Frustrating spins 1 on a ring of 7

All 7 sites have spin s = 1. H = Σ J Sᵢ·Sⱼ over 7 bonds:
J = 1 on 1–2, 2–3, 3–4, 4–5, 5–6, 6–7
J = x on 1–7
As x rises from 0, bound the first point x* at which the ground state's total spin changes.

Bounds are rounded outwards (lower ones down, upper ones up), and the intercepts and slopes of the states' lines are rounded up. Percentages come from the printed bounds.

Write H = A + xB. For x ≤ 0, Lieb–Mattis applies to the sublattices {1,3,5,7} and {2,4,6}, of spins 4×1 = 4 and 3×1 = 3, so S = 1. Let E be the lowest energy with S = 1, and F that of the other 7 sectors. Certified diagonalization (<0.1 s) gives, at x = 0:
S | multiplets | energy ≥ | slope ⟨B⟩ ≤
0 | 36 | −8.304 | −1.144
1 | 91 | −8.635 | 0.576
2 | 105 | −7.524 | 0.720
3 | 84 | −5.903 | 0.840
4 | 49 | −3.748 | 0.909
The 3 sectors left out have energy ≥ −1.075.

Split B into solvable pieces:
  S₁·S₇ ≥ −1×(1 + 1) = −2
So B ≥ −2. By Weyl, F ≥ −8.304 − 2x while E's state at x = 0 gives E ≤ −8.634 + 0.576x, so x* ≥ 0.33/2.576 ≥ 0.128.

E and F are concave, so they lie above their chords and below their states' lines ⟨A⟩ + x⟨B⟩. The spin holds while one of E's lines is under F's chords, and has changed once one of F's lines is under E's chords. A coarse scan first finds the spin changed at x = 0.5, so start there.
x = 0.5: E ≥ −8.459 with line −8.479 + 0.041x, and F ≥ −8.912 (S = 0) with line −8.274 − 1.274x.
  −8.634 + 0.576x minus F's chord is −0.33 at 0 and 0.566 at 0.5, so x* ≥ 0.5×0.33/0.896 ≥ 0.184.
  S = 0's line from x = 0, −8.303 − 1.144x, minus E's chord is 0.332 at 0 and −0.416 at 0.5, so x* ≤ 0.5×0.332/0.748 ≤ 0.222.
x = 0.2: E ≥ −8.534 with line −8.618 + 0.423x, and F ≥ −8.539 (S = 0) with line −8.297 − 1.205x.
  −8.618 + 0.423x minus F's chord is −0.314 at 0 and 0.0056 at 0.2, so x* ≥ 0.2×0.314/0.3196 ≥ 0.1964.
  −8.297 − 1.205x minus E's chord is 0.338 at 0 and −0.004 at 0.2, so x* ≤ 0.2×0.338/0.342 ≤ 0.1977.
x = 0.197: E ≥ −8.5351 with line −8.6187 + 0.4249x, and F ≥ −8.5352 (S = 0) with line −8.2979 − 1.2043x.
  −8.6187 + 0.4249x minus F's chord is −0.3147 at 0 and 0.0002053 at 0.197, so x* ≥ 0.197×0.3147/0.3149053 ≥ 0.1968.
  −8.2979 − 1.2043x minus E's chord is 0.3371 at 0 and −0.0000471 at 0.197, so x* ≤ 0.197×0.3371/0.3371471 ≤ 0.1970.

So 0.1968 ≤ x* ≤ 0.1970. The width is 0.10% of the lower end, and Weyl's bound reached 65% of that end. To first order in x, S = 0 would cross at (−8.304 + 8.635)/(0.576 + 1.144) ≈ 0.192. Classical spins start to cant near 0.167. Further diagonalization finds a ground state with S = 0 at x = 0.198, 0.5, 1, 1.5, 2, 3 and 5; S = 1 at x = 10.